Free energy of the general five-state clock model on the bilayer Lieb lattice

The infinite bilayer Lieb lattice has sites A to F in each cell (x,y). The bonds are A–B, A–C, A–C(−1,0), A–E, A–E(0,−1), B–D, B–D(−1,0), B–F, B–F(0,−1), C–D, E–F and their translates, where a bare letter means cell 0. Each site has an arrow at 0 to 4 times 72°. δᵢⱼ is 1 for parallel arrows, aᵢⱼ is 1 for arrows 72° apart, and both are otherwise 0. The Boltzmann weight has a factor (1/10)^δᵢⱼ · (4/3)^aᵢⱼ for each bond. Z sums these weights on a box of N sites with free boundaries. Bound p = lim (ln Z)/N, which is −βf per site.

Bounds are rounded outwards (lower ones down, upper ones up). Gaps and percentages come from the printed numbers.

Give the states 0, 1, 2, 3, 4 independent probabilities (3/743, 47/743, 268/743, 1/743, 424/743) on A; (39/107, 46/749, 3/749, 426/749, 1/749) on B; (6/17, 8/51, 1/51, 71/153, 1/153) on C and E; (3/151, 24/151, 53/151, 1/151, 70/151) on D and F. By Gibbs–Bogoliubov, p is at least any state's entropy plus its mean log weight, here 1.04803 + 0.04674 ln(1/10) + 1.30242 ln(4/3), so p ≥ 1.3150.

Order the sites by y, then x, then letter, and write the weight as a product of one factor W per site, which depends on that site and on a few earlier ones, its shield. Summing over the last site turns its W into a number R(shield), and so on backwards, so each site multiplies Z by between min R and max R. Moving a positive factor from some sites in one W to their translates in another leaves p unchanged, and can make R more even. Each site is numbered 0, and its shield 1, 2, … is the first k of its list, but always includes those before the semicolon, with which it interacts.
A: C(−1,0), E(0,−1); D(−1,0), F(0,−1), E(1,−1)
B: A, D(−1,0), F(0,−1); F(1,−1), E(1,−1)
C: A; E(1,−1), B, F(1,−1), E(2,−1)
D: C, B; F(1,−1), E(1,−1), F(2,−1)
E: A; B, E(−1,0), F(−1,0), E(−2,0)
F: E, B; F(−1,0), E(−1,0), F(−2,0)
Shield states are listed up to rotations and reflections of all the spins together.

With nothing moved, only the sites that interact with site 0 matter.
A: W = (1/10)^(δ₀₁ + δ₀₂) · (4/3)^(a₀₁ + a₀₂), so R(00) = 1/100 + 2×16/9 + 2 = 5009/900, R(01) = 2×2/15 + 2×4/3 + 1 = 59/15, R(02) = 2×1/10 + 16/9 + 2×4/3 = 209/45.
B: W = (1/10)^(δ₀₁ + δ₀₂ + δ₀₃) · (4/3)^(a₀₁ + a₀₂ + a₀₃), so R(000) = 0.0010 + 2×2.3704 + 2 ≈ 6.742, R(001) = R(010) = R(011) = 0.013 + 0.178 + 1.333 + 1 + 1.778 = 4.302, R(002) = R(020) = R(022) = 0.010 + 2.370 + 0.100 + 1.333 + 1.778 = 5.591, R(012) = R(014) = R(021) = 2×0.1333 + 0.1778 + 2×1.3333 = 3.111, R(013) = R(023) = R(024) = 2×0.133 + 2×1.778 + 0.100 = 3.922.
C: W = (1/10)^δ₀₁ · (4/3)^a₀₁, and R = 1/10 + 2×4/3 + 2 = 143/30 always.
D: W = (1/10)^(δ₀₁ + δ₀₂) · (4/3)^(a₀₁ + a₀₂), so R(00) = 1/100 + 2×16/9 + 2 = 5009/900, R(01) = 2×2/15 + 2×4/3 + 1 = 59/15, R(02) = 2×1/10 + 16/9 + 2×4/3 = 209/45.
E: W = (1/10)^δ₀₁ · (4/3)^a₀₁, and R = 1/10 + 2×4/3 + 2 = 143/30 always.
F: W = (1/10)^(δ₀₁ + δ₀₂) · (4/3)^(a₀₁ + a₀₂), so R(00) = 1/100 + 2×16/9 + 2 = 5009/900, R(01) = 2×2/15 + 2×4/3 + 1 = 59/15, R(02) = 2×1/10 + 16/9 + 2×4/3 = 209/45.
Hence, rounding outwards, 59/15 × 3.111 × 143/30 × 59/15 × 143/30 × 59/15 ≤ e^(6p) ≤ 5009/900 × 6.742 × 143/30 × 5009/900 × 143/30 × 5009/900, and 1.394 ≤ p ≤ 1.697.

At k = 2, move factors from 1,2 of A to 0,2 of C and 1,2 of F to 0,2 of E.
A: W = (1/10)^(δ₀₁ + δ₀₂) · (4/3)^(a₀₁ + a₀₂) · (5/6)^(−a₁₂ + δ₁₂), so R(00) = 0.0083 + 2×1.4815 + 2×0.8333 ≈ 4.638, R(01) = 2×0.160 + 2×1.600 + 1.200 = 4.720, R(02) = 2×0.100 + 1.778 + 2×1.333 = 4.644.
B: W = (1/10)^(δ₀₁ + δ₀₂ + δ₀₃) · (4/3)^(a₀₁ + a₀₂ + a₀₃), so R(000) = 0.0010 + 2×2.3704 + 2 ≈ 6.742, R(001) = R(010) = R(011) = 0.013 + 0.178 + 1.333 + 1 + 1.778 = 4.302, R(002) = R(020) = R(022) = 0.010 + 2.370 + 0.100 + 1.333 + 1.778 = 5.591, R(012) = R(014) = R(021) = 2×0.1333 + 0.1778 + 2×1.3333 = 3.111, R(013) = R(023) = R(024) = 2×0.133 + 2×1.778 + 0.100 = 3.922.
C: W = (1/10)^δ₀₁ · (4/3)^a₀₁ · (6/5)^(−a₀₂ + δ₀₂), so R(00) = 3/25 + 2×10/9 + 2 = 977/225, R(01) = 1/12 + 8/5 + 5/6 + 1 + 4/3 = 97/20, R(02) = 1/10 + 10/9 + 6/5 + 5/6 + 4/3 = 206/45.
D: W = (1/10)^(δ₀₁ + δ₀₂) · (4/3)^(a₀₁ + a₀₂), so R(00) = 1/100 + 2×16/9 + 2 = 5009/900, R(01) = 2×2/15 + 2×4/3 + 1 = 59/15, R(02) = 2×1/10 + 16/9 + 2×4/3 = 209/45.
E: W = (1/10)^δ₀₁ · (4/3)^a₀₁ · (6/5)^(−a₀₂ + δ₀₂), so R(00) = 3/25 + 2×10/9 + 2 = 977/225, R(01) = 1/12 + 8/5 + 5/6 + 1 + 4/3 = 97/20, R(02) = 1/10 + 10/9 + 6/5 + 5/6 + 4/3 = 206/45.
F: W = (1/10)^(δ₀₁ + δ₀₂) · (4/3)^(a₀₁ + a₀₂) · (5/6)^(−a₁₂ + δ₁₂), so R(00) = 0.0083 + 2×1.4815 + 2×0.8333 ≈ 4.638, R(01) = 2×0.160 + 2×1.600 + 1.200 = 4.720, R(02) = 2×0.100 + 1.778 + 2×1.333 = 4.644.
Hence, rounding outwards, 4.637 × 3.111 × 977/225 × 59/15 × 977/225 × 4.637 ≤ e^(6p) ≤ 4.720 × 6.742 × 97/20 × 5009/900 × 97/20 × 4.720, and 1.418 ≤ p ≤ 1.648.

Next, arbitrary moved factors are optimized for each side separately, the lower one by a local search. The upper bound is then the Markov entropy decomposition, which replaces the entropy per site by that of a site given its shield. Gaps are relative to Δ = p − 0.9761, the gain over uniformly random states, which is 0.558 at the midpoint of the best bounds.
k | shield states | p ≥ | p ≤ | gap/Δ | time
1 | 24 | 1.435 | 1.697 | 47% | 0.4 s
2 | 28 | 1.455 | 1.641 | 33% | 0.3 s
3 | 78 | 1.475 | 1.586 | 20% | 0.7 s
4 | 378 | 1.515 | 1.553 | 6.8% | 27 s
5 | 1,878 | 1.522 | 1.547 | 4.5% | 2 s

The Bethe approximation, 1.5218, lies 0.036% of Δ below the best lower bound. At k = 4, the upper bound is 1.697 with nothing moved, no better with one-site factors, 1.563 with pairs, 1.554 with triples and 1.553 with four-site factors, as with all factors.

The local distribution that attains the k = 5 upper bound has, uncertified, ⟨δᵢⱼ⟩ = 0.016 and ⟨aᵢⱼ⟩ = 0.608, against 0.025 and 0.710 in the product state. With the weight (4/3)^(aᵢⱼ) changed to w^(aᵢⱼ), w = 1 gives p ≤ 1.257 and w = 16/9 gives p ≤ 1.898. As p is convex in ln w, with slope (11/6)⟨aᵢⱼ⟩, chords to p ≥ 1.522 prove 0.50 ≤ ⟨aᵢⱼ⟩ ≤ 0.72, averaged over bonds.